Two-dimensional CH⁶⁺ at a bond length of 1, odd in x: a short moment bootstrap, with its complete proof

An electron moves in the xz plane around two fixed nuclei on the z axis: A, of charge 6, at z = −0.5, and B, of charge 1, at z = 0.5. Its distances are a from A and b from B. E is the lowest level that is odd in x. In atomic units, without the constant Coulomb energy between A and B,
  H = −∇²/2 + V, with V = −6/a − 1/b.
A large variational calculation gives E ≈ −8.96681 (computed), and the continuum for this symmetry starts at 0. The task is to bound E from below without a basis set, by a proof that can be checked by hand.

The configurations are |a − b| ≤ 1 ≤ a + b. Let c = (a² + b² − 1)/(2ab), the cosine of the angle between the directions to A and B. The lowest state is unique and has no nodes beyond those that its symmetry forces, so it is χ times a function of a and b, where χ = x. As ∇²χ = 0, ∇²(χf) = χΔf, where Δf = ∇²f + 2∇χ·∇f/χ. Then
  |∇a|² = 1, |∇b|² = 1, ∇a·∇b = c, Δa = 3/a, Δb = 3/b.

Let ψ be the lowest state, ⟨X⟩ the mean of X with weight |ψ|², and g = ∇ ln(ψ/χ). For any function f, ⟨f(H − E)⟩ = 0, which after integrating by parts reads
  ⟨f|g|²/2 + f(V − E) − Δf/4⟩ = 0.
For any vector field Y, integrating by parts gives
  ⟨Y·g + div Y/2⟩ = 0,
where div includes the weight |χ|², so that div(h∇v) = ∇h·∇v + hΔv. Here Y and ∇f must stay bounded near the charges, have no jumps, and grow at most like a power, so that no boundary term is left. The bootstrap keeps a few of these identities, forgets that they come from a wave function, and allows any probability distribution of the configuration and of g that satisfies them. The bound is the lowest energy of any allowed distribution. An identity that this distribution already satisfies can't improve it alone. One that it violates may not either, if other distributions tie with it. To prove a bound, add the identities with multipliers, so that f and Y become sums. Completing the square in g gives
  ⟨f(V − E) − Δf/4 + div Y/2 − |Y|²/(2f)⟩ ≤ 0, provided that f ≥ 0.
So if the function in these brackets is nowhere negative with E₀ in place of E, then (E − E₀)⟨f⟩ ≥ 0, and E ≥ E₀. “Proved” means that this was verified rigorously for all configurations by Bernstein subdivision. Proved bounds are rounded outwards. Limits are for ε → 0⁺, and a vanishing probability can still add to a mean that is large there. The distributions are rounded, so they meet even the kept identities only to within about 3% of their terms.

Each round scans a list of 18 simple identities for single additions, taking each f with its matching Y. It also looks for groups, by adding all the identities up to some degree and, if they gain, dropping the least useful in turn. It sets aside additions that gain too little, are numerically doubtful, or would bring more than 6 new identities or 12 in all. Of the rest it keeps the one with the largest estimate of ln(old gap/new gap)/(n + 1), even if another has a better bound. Here n is the number of identities added, and the gap is to the computed E. Any other additions shown are picked afterwards, and only if their bounds are worse and don't nearly tie. The tests on the distributions also come afterwards, and play no part in the choice.

Start with (1), (2) and (3):
  (1) f = 1: ⟨|g|²⟩/2 − 6⟨1/a⟩ − ⟨1/b⟩ − E = 0.
  (2) Y = ∇a: ⟨∇a·g⟩ + 3⟨1/a⟩/2 = 0.
  (3) Y = ∇b: ⟨∇b·g⟩ + 3⟨1/b⟩/2 = 0.
With f = 1 and Y = 4∇a + 0.67∇b, E ≥ −10.91 is proved.
The allowed distribution with the lowest energy is about this one (computed), which no wave function has:
  probability 1 at a = 0.5, b = 1.5 (on the axis, on the side of A), with g = −4∇a − 0.67∇b
  probability 2.4ε at a = 1 + ε, b = ε (at B), with g = −4∇a − 0.67∇b
  probability 1.1ε at a = ε, b = 1 + ε (at A), with g = −4∇a − 0.67∇b

Round 1. Some of the candidate identities, tested on this distribution with E = −10.91:
  (4) f = a: ⟨a|g|²⟩/2 − 3⟨1/a⟩/4 − 6 − ⟨a/b⟩ − E⟨a⟩ = 0.
    Here the left side is 5.45 − 2.33 − 6.00 − 2.73 + 5.46 ≈ −0.15.
  (5) Y = a∇a: ⟨a∇a·g⟩ + 2 = 0.
    Here the left side is −2.34 + 2.00 ≈ −0.34.
  (6) Y = a∇b: ⟨a∇b·g⟩ + 3⟨a/b⟩/2 + ⟨c⟩/2 = 0.
    Here the left side is −2.34 + 4.10 + 0.50 ≈ 2.26.
  (7) f = ab: ⟨ab|g|²⟩/2 − 3⟨a/b⟩/4 − 3⟨b/a⟩/4 − ⟨a⟩ − 6⟨b⟩ − ⟨c⟩/2 − E⟨ab⟩ = 0.
    Here the left side is 8.18 − 2.05 − 3.08 − 0.50 − 9.00 − 0.50 + 8.18 ≈ 1.23.
  (8) Y = ab∇a: ⟨ab∇a·g⟩ + 2⟨b⟩ + ⟨ac⟩/2 = 0.
    Here the left side is −3.50 + 3.00 + 0.25 ≈ −0.25.
  (9) Y = ab∇b: ⟨ab∇b·g⟩ + 2⟨a⟩ + ⟨bc⟩/2 = 0.
    Here the left side is −3.50 + 1.00 + 0.75 ≈ −1.75.
  (10) f = a²: ⟨a²|g|²⟩/2 − 2 − ⟨a²/b⟩ − 6⟨a⟩ − E⟨a²⟩ = 0.
    Here the left side is 2.73 − 2.00 − 2.57 − 3.00 + 2.73 ≈ −2.11.
  (11) Y = a²∇a: ⟨a²∇a·g⟩ + 5⟨a⟩/2 = 0.
    Here the left side is −1.17 + 1.25 ≈ 0.08.
  (12) Y = a²∇b: ⟨a²∇b·g⟩ + 3⟨a²/b⟩/2 + ⟨ac⟩ = 0.
    Here the left side is −1.17 + 3.85 + 0.50 ≈ 3.18.
  (13) f = b: ⟨b|g|²⟩/2 − 3⟨1/b⟩/4 − 1 − 6⟨b/a⟩ − E⟨b⟩ = 0.
    Here the left side is 16.4 − 2.3 − 1.0 − 24.6 + 16.4 ≈ 4.9.
  (14) Y = b∇a: ⟨b∇a·g⟩ + 3⟨b/a⟩/2 + ⟨c⟩/2 = 0.
    Here the left side is −7.01 + 6.15 + 0.50 ≈ −0.36.
  (15) Y = b∇b: ⟨b∇b·g⟩ + 2 = 0.
    Here the left side is −7.01 + 2.00 ≈ −5.01.
Adding identities to those kept so far would give (computed):
  (4), (5) and (6): E ≥ −9.39
  (7), (8) and (9): no gain (meaning under about 1% of what is left to gain)
  (10), (11) and (12): E ≥ −9.17
  (5), (13), (14) and (15): E ≥ −9.06
Keep (5), (13), (14) and (15). Leaving one of them out would give, for example (computed):
  (13), (14) and (15) alone: E ≥ −9.30
  (5), (13) and (14) alone: E ≥ −9.16
With none left out, the optimum is near f = 1 + 2.88b and Y = (2.78 − 0.275a + 12.8b)∇a + (2.2 − 0.225b)∇b.
The search goes on, and adds identities in two more rounds. A short proof is then sought for each round in turn, from the last back, and this is the latest round that gives one. The best bound proved along the way, by Bernstein subdivision, is E ≥ −9, with f = 1 − 0.4a + 0.384b + 0.01a² and Y = (3.7975 − 1.584a + 1.54b − 0.16a²)∇a + (0.2787 + 0.2a − 0.025b + 0.12a²)∇b.

No short proof is found for E₀ = −9.07 or −9.1, so settle for E₀ = −9.14. Try larger and larger scales for the multipliers, rounding them to whole numbers one at a time and optimizing the rest again. The shortest proof found has f = 9 + 20b and Y = (26 − 2a + 90b)∇a + (18 − 3b)∇b. Then
  Δf = 60/b
  div Y = 78/a + 54/b − 20 + 270b/a + 90c
  |Y|² = (26 − 2a + 90b)² + (18 − 3b)² + 2c(18 − 3b)(26 − 2a + 90b)
  U = f(V − E₀) − Δf/4 + div Y/2 = −15/a + 3/b + 52.26 + 15b/a + 182.8b + 45c
No term of f is negative, so it remains to show that 2fU ≥ |Y|². Multiply by D = 25ab, which is positive:
  2DU = −1125 + 150a − 750b + 1125a² + 2613ab + 1875b² + 9140ab²
  D|Y|² = −11700 + 900a − 38550b + 11700a² + 24850ab + 18450b² − 900a³ + 35950a²b + 113400ab² + 38550b³ + 250a³b − 15750a²b² + 202875ab³ − 6750b⁴
  N = D(2fU − |Y|²) = 1575 + 450a + 9300b − 1575a² + 1667ab − 16575b² + 900a³ − 13450a²b + 21120ab² − 1050b³ − 250a³b + 15750a²b² − 20075ab³ + 6750b⁴
Put a = v + w and b = 1 − v + w, with 0 ≤ v ≤ 1 and w ≥ 0. Then
  N = 3162v + 3162w + 37818v² − 40100vw + 5182w² − 82455v³ + 100855v²w − 18745vw² + 5545w³ + 42825v⁴ − 66650v³w + 9000v²w² + 12650vw³ + 2175w⁴
    Its terms come closest to cancelling near v = 1, w = 0.33, so try simple squares, including some that are small there, and choose among them by linear programming:
    = 230(1 − v)(5v − 6w − 5v² + 7vw)² + 130v(4 − 4v − 10w + 11vw)² + (1 − 3w)²(795v + 614w + 1400vw) + (1 − v)²(186v + 36600v² + 95vw + 10w² + 5600v³ + 9235v³w + 820v³w²) + v²w(1 − v²)(10255 + 6710v + 1240w + 244vw) + w(1 − v)⁵(2525 + 576w) + 101v + 23w + 129v³ + 19w³ + 175v⁴ + 50vw³ + 2175w⁴ + 150v⁵ + 236v³w²
In the final forms, every term is a product of squares and of factors that are nonnegative in the allowed ranges, so N ≥ 0 everywhere, and E ≥ −9.14.